Order of two Bloch levels at Γ in a hexagonal lattice with space group P6₃cm

A particle in the infinite continuum has H = −∇² + V, with

V = −0.4 C₁ − 0.2 C₂ + 0.4 C₃
C₁ = cos x + cos y + cos(x − y)
C₂ = [cos x + cos y + cos(x − y)] sin 2z
C₃ = [sin(2x − y) − sin(x − 2y) − sin(x + y)] sin z

The coordinates are the phases bᵢ·r of the cell's reciprocal basis, so ∇² = ∂x² + ∂x∂y + ∂y² + 0.5∂z², with energies in units of ħ²b₁²/2m. Reciprocal vectors G = (h, j, l) have integer entries, and |G|² = h² + hj + j² + 0.5l².

At Bloch vector k = (0, 0, 0), sector A is even under (x, y, z) → (−y, −x, z + π), and odd under (x − y, −y, z). Sector B is odd under (−x + y, y, z + π) and (x − y, −y, z). Bound their lowest levels, E_A and E_B, and Δ = E_B − E_A.

Bounds are rounded outwards (lower ones down, upper ones up), and each term in a sum's upper bound is rounded up. Percentages, and bounds on Δ for this V, come from the printed numbers.

Term by term V ≥ −(0.4×3 + 0.2×3 + 0.4×3) = −3, and subdividing the cell proves V ≥ v = −1.81.

Sector A has symmetrized waves of kinetic energy 1, 3, 3, …, of which five are needed.

function | kinetic energy t | mean square
f₁ = sin x − sin y − sin(x − y) | 1 | 3/2
f₂ = [sin x − sin y − sin(x − y)] sin 2z | 3 | 3/4
f₃ = sin 2x − sin 2y − sin(2x − 2y) | 4 | 3/2
f₄ = [sin 2x − sin 2y − sin(2x − 2y)] sin 2z | 6 | 3/4
f₅ = [cos(3x − 2y) − cos(3x − y) − cos(2x − 3y) + cos(2x + y) + cos(x − 3y) − cos(x + 2y)] sin z | 7.5 | 3/2

C₁f₁ = −f₁ + (1/2) f₃
C₂f₁ = −f₂ + (1/2) f₄
C₃f₁ = (1/2) f₅
Vf₁ = 0.4 f₁ + 0.2 f₂ − 0.2 f₃ − 0.1 f₄ + 0.2 f₅

So f₁ has energy θ = 1 + 0.4 = 1.4, and squared couplings (after normalization) w₂ = 0.2²/2 = 0.02, w₃ = 0.2² = 0.04, w₄ = 0.1²/2 = 0.005 and w₅ = 0.2² = 0.04. W = V − v is nonnegative with mean 2.21 in f₁, so Cauchy–Schwarz gives W ≥ |Wf₁⟩⟨Wf₁|/⟨f₁, Wf₁⟩ (Aronszajn). This rank-one term lifts the lowest level of −∇² + v from −0.81 to at least E, for any E between that and the next level, 1.19, at which Σ w/(t + v − E) ≤ 2.21²/(E + 0.81) − 2.21. At E = 1.11 the left side is 0.02/0.08 + 0.04/1.08 + 0.005/3.08 + 0.04/4.58 ≤ 0.250 + 0.038 + 0.002 + 0.009 = 0.299 and the right is at least 0.333, so E_A ≥ 1.11. V averages 0 in f₃, so f₁ + u f₃ has energy (1.4 − 0.4 u + 4 u²)/(1 + u²), and u = 0.076 gives E_A ≤ 1.39.

Sector B starts at t = 1, 1.5, 1.5, …, of which twelve are needed.

function | t | mean square
g₁ = cos x − cos(x − y) | 1 | 1
g₂ = sin x sin z − sin(x − y) sin z | 1.5 | 1/2
g₃ = sin y sin z | 1.5 | 1/4
g₄ = cos(x − 2y) − cos(x + y) | 3 | 1
g₅ = cos x sin 2z − cos(x − y) sin 2z | 3 | 1/2
g₆ = cos 2x − cos(2x − 2y) | 4 | 1
g₇ = sin 2x sin z − sin(2x − 2y) sin z | 4.5 | 1/2
g₈ = sin 2y sin z | 4.5 | 1/4
g₉ = cos(x − 2y) sin 2z − cos(x + y) sin 2z | 5 | 1/2
g₁₀ = cos 2x sin 2z − cos(2x − 2y) sin 2z | 6 | 1/2
g₁₁ = sin(3x − 2y) sin z − sin(3x − y) sin z | 7.5 | 1/2
g₁₂ = sin(2x − 3y) sin z − sin(2x + y) sin z | 7.5 | 1/2

C₁g₁ = −(1/2) g₁ − (1/2) g₄ + (1/2) g₆
C₂g₁ = −(1/2) g₅ − (1/2) g₉ + (1/2) g₁₀
C₃g₁ = −(1/2) g₂ − g₃ + (1/2) g₇ + g₈ − (1/2) g₁₁ + (1/2) g₁₂
Vg₁ = 0.2 g₁ − 0.2 g₂ − 0.4 g₃ + 0.2 g₄ + 0.1 g₅ − 0.2 g₆ + 0.2 g₇ + 0.4 g₈ + 0.1 g₉ − 0.1 g₁₀ − 0.2 g₁₁ + 0.2 g₁₂

Here θ = 1 + 0.2 = 1.2, and w₂ = 0.2²/2 = 0.02, w₃ = 0.4²/4 = 0.04, w₄ = 0.2² = 0.04, w₅ = 0.1²/2 = 0.005, w₆ = 0.2² = 0.04, w₇ = 0.2²/2 = 0.02, w₈ = 0.4²/4 = 0.04, w₉ = 0.1²/2 = 0.005, w₁₀ = 0.1²/2 = 0.005, w₁₁ = 0.2²/2 = 0.02 and w₁₂ = 0.2²/2 = 0.02. Now W has mean 2.01, and E = −0.32 lies between −0.81 and −0.31. The sum is 0.06/0.01 + 0.045/1.51 + 0.04/2.51 + 0.06/3.01 + 0.005/3.51 + 0.005/4.51 + 0.04/6.01 ≤ 6.000 + 0.030 + 0.016 + 0.020 + 0.002 + 0.002 + 0.007 = 6.077, against 2.01²/0.49 − 2.01 ≥ 6.235, so E_B ≥ −0.32. V averages 0 in g₃, so g₁ + u g₃ has energy (1.2 − 0.2 u + 0.375 u²)/(1 + 0.25 u²), and u = 1 gives E_B ≤ 1.10.

So far −1.71 ≤ Δ ≤ −0.01, which already puts B lower. Now let P project on a sector's n functions of least kinetic energy, listed above or not. Ritz's upper bound ignores the rest. Schur's lower bound keeps the couplings to them, but lowers V to −1.81 among them. Aronszajn's lowers W = V + 1.81 ≥ 0 to WP(PWP)⁻¹PW, and also bounds the second level, which Temple's inequality needs.

sector | n | Ritz (upper) | Schur | Aronszajn | Temple | (upper − best lower)/splitting | time
A | 1 | 1.40 | 1.10 | 1.11 | no bound | 62% | 3 ms
A | 3 | 1.391 | 1.335 | 1.336 | 1.295 | 12% | 2 ms
A | 7 | 1.375 | 1.364 | 1.364 | 1.351 | 2.4% | 2 ms
A | 16 | 1.367513 | 1.367439 | 1.367439 | 1.367128 | 0.016% | 3 ms
A | 37 | 1.36745077 | 1.36744990 | 1.36744990 | 1.36744307 | 0.00019% | 5 ms
B | 1 | 1.20 | −0.36 | −0.32 | no bound | 325% | 3 ms
B | 5 | 1.00 | 0.74 | 0.78 | no bound | 47% | 3 ms
B | 11 | 0.918 | 0.890 | 0.892 | 0.506 | 5.6% | 4 ms
B | 26 | 0.9073 | 0.8973 | 0.8975 | 0.7203 | 2.1% | 6 ms
B | 61 | 0.90000 | 0.89977 | 0.89977 | 0.89189 | 0.049% | 10 ms
B | 137 | 0.8998063 | 0.8998047 | 0.8998047 | 0.8997095 | 0.00034% | 35 ms

Hence −0.46764607 ≤ Δ ≤ −0.46764360, and B is lower. Among all the levels at this k (uncertified), E_A is band 13 and E_B is shared by bands 7 and 8.

First-order perturbation theory gives Δ = −0.2. Second order gives 1.4 − 0.02/2 − 0.04/3 − 0.005/5 − 0.04/6.5 ≈ 1.3695 for A, which is provably too high, by about 0.44% of |Δ|. For B it gives 1.2 − 0.06/0.5 − 0.045/2 − 0.04/3 − 0.06/3.5 − 0.005/4 − 0.005/5 − 0.04/6.5 ≈ 1.0186, which is provably too high, by about 25% of |Δ|.

By Hellmann–Feynman, ⟨C⟩ is a level's slope in that term's amplitude. The means in the converged states are uncertified, and the last column is proved.

term | mean in f₁ | in state A | in g₁ | in state B | Δ without the term
C₁ | −1 | −0.92 | −1/2 | 0.28 | [−0.116, −0.115]
C₂ | 0 | 0.10 | 0 | 0.15 | [−0.463, −0.462]
C₃ | 0 | −0.04 | 0 | −0.75 | [−0.243, −0.242]